An electron and two charges in a hard spheroid

Let r₁ and r₂ be the distances from z = −1 and z = 1 on the axis. An electron is kept to r₁ + r₂ < 3, with ψ = 0 on the boundary and H = −½∇² + 1/r₁ − 2/r₂, in effective atomic units. Enclose E, the lowest level with L_z = 0, in the 3D continuum.

Bounds are rounded outwards (lower ones down, upper ones up), as are the least and greatest ratios before they are added. Gaps come from the printed numbers.

Removing the wall and the repulsion gives E ≥ −2.

With ξ, η = (r₁ ± r₂)/2 and ψ = f(ξ)g(η), 2r₁r₂(H − ε)ψ/ψ = α(ξ) + β(η), where
  αf = (1 − ξ²)f″ − 2ξf′ − (2εξ² + 2ξ)f,
  βg = (η² − 1)g″ + 2ηg′ + (2εη² − 6η)g.
For positive f and g that vanish at the wall, min α + min β ≥ 0 proves E ≥ ε, and max α + max β ≤ 0 proves E ≤ ε, since (H − ε)ψ/ψ then has one sign (Barta). Put ξ = 1 + ½t in f and η = 1 − 2t in g, with derivatives in t from now on. When a quotient's numerator and denominator are expanded in t^j(1 − t)^(n − j), it is a weighted mean of the ratios of their coefficients.

At ε = 0.8:
  αf = −(4t + t²)f″ − (4 + 2t)f′ − (3.6 + 2.6t + 0.4t²)f, and a finite α needs f″(1) = −(6/5)f′(1),
  f = (1 − t)(17 − 8t + t²) = 17 − 25t + 9t² − t³,
  α = (38.8 − 9.4t − 1.6t² + 0.6t³ − 0.4t⁴)/(17 − 8t + t²),
  with ratios 38.8/17 ≈ 2.282, 145.8/60 ≈ 2.430, 203/79 ≈ 2.570, 124.4/46 ≈ 2.704, 28/10 ≈ 2.800.
  βg = −(t − t²)g″ − (1 − 2t)g′ − (4.4 − 5.6t − 6.4t²)g,
  g = 57 − 124t + 80t² + 3t³ − 21t⁴ + 6t⁵,
  β = (−126.8 + 296.8t − 228.6t² + 13.2t³ + 51.2t⁴ + 55.2t⁵ − 100.8t⁶ + 38.4t⁷)/(57 − 124t + 80t² + 3t³ − 21t⁴ + 6t⁵),
  with ratios −126.8/57 ≈ −2.225, −590.8/275 ≈ −2.148, −1110.6/533 ≈ −2.084, −1115.8/538 ≈ −2.074, −684/306 ≈ −2.235, −208.8/98 ≈ −2.131, −33.8/16 ≈ −2.113, −1.4/1 ≈ −1.400.
Since 2.28 − 2.24 > 0, E ≥ 0.8.

At ε = 1.1:
  αf = −(4t + t²)f″ − (4 + 2t)f′ − (4.2 + 3.2t + 0.55t²)f,
  f = (1 − t)(17 − 8t + t²) = 17 − 25t + 9t² − t³,
  α = (28.6 − 14.8t + 0.05t² + 1.2t³ − 0.55t⁴)/(17 − 8t + t²),
  with ratios 28.6/17 ≈ 1.682, 99.6/60 ≈ 1.660, 127.25/79 ≈ 1.611, 71.3/46 ≈ 1.550, 14.5/10 ≈ 1.450.
  βg = −(t − t²)g″ − (1 − 2t)g′ − (3.8 − 3.2t − 8.8t²)g,
  g = 55 − 106t + 41t² + 38t³ − 35t⁴ + 8t⁵,
  β = (−103 + 202.8t − 107t² + 70t³ − 284.6t⁴ + 432t⁵ − 282.4t⁶ + 70.4t⁷)/(55 − 106t + 41t² + 38t³ − 35t⁴ + 8t⁵),
  with ratios −103/55 ≈ −1.873, −518.2/279 ≈ −1.857, −1053.2/560 ≈ −1.881, −1028/578 ≈ −1.779, −623.6/332 ≈ −1.878, −192.8/106 ≈ −1.819, −31.4/17 ≈ −1.847, −1.8/1 ≈ −1.800.
Since 1.69 − 1.77 < 0, E ≤ 1.1.

Polynomials fitted to flatten α and β do better, and are checked exactly. Numerical solutions guide the fits and each ε. The ranges are taken at ε ≈ E, and gaps are relative to the rise 2.96 above the free level for charge 2. Degree 2 gave no enclosure.
degree | range of α | range of β | lower | upper | relative gap | seconds
3 | 0.055 | 0.20 | 0.88 | 1.13 | 0.084 | 0.2
4 | 0.0051 | 0.092 | 0.925 | 1.002 | 0.026 | 0.2
6 | 6.1e-5 | 0.0011 | 0.95455 | 0.95541 | 2.9e-4 | 0.2
8 | 2.4e-7 | 6.1e-6 | 0.9550143 | 0.9550189 | 1.6e-6 | 0.2
11 | 6.1e-11 | 3.4e-9 | 0.9550164961 | 0.9550164987 | 8.8e-10 | 0.2
α and β approach the separation constants 2.013 and −2.013 (uncertified).

Scaling the wall and both foci together:
focus's z | lower | upper
0.7 | 4.1666 | 4.1667
0.9 | 1.6823 | 1.6824
1 | 0.9550 | 0.9551
1.4 | −0.5857 | −0.5856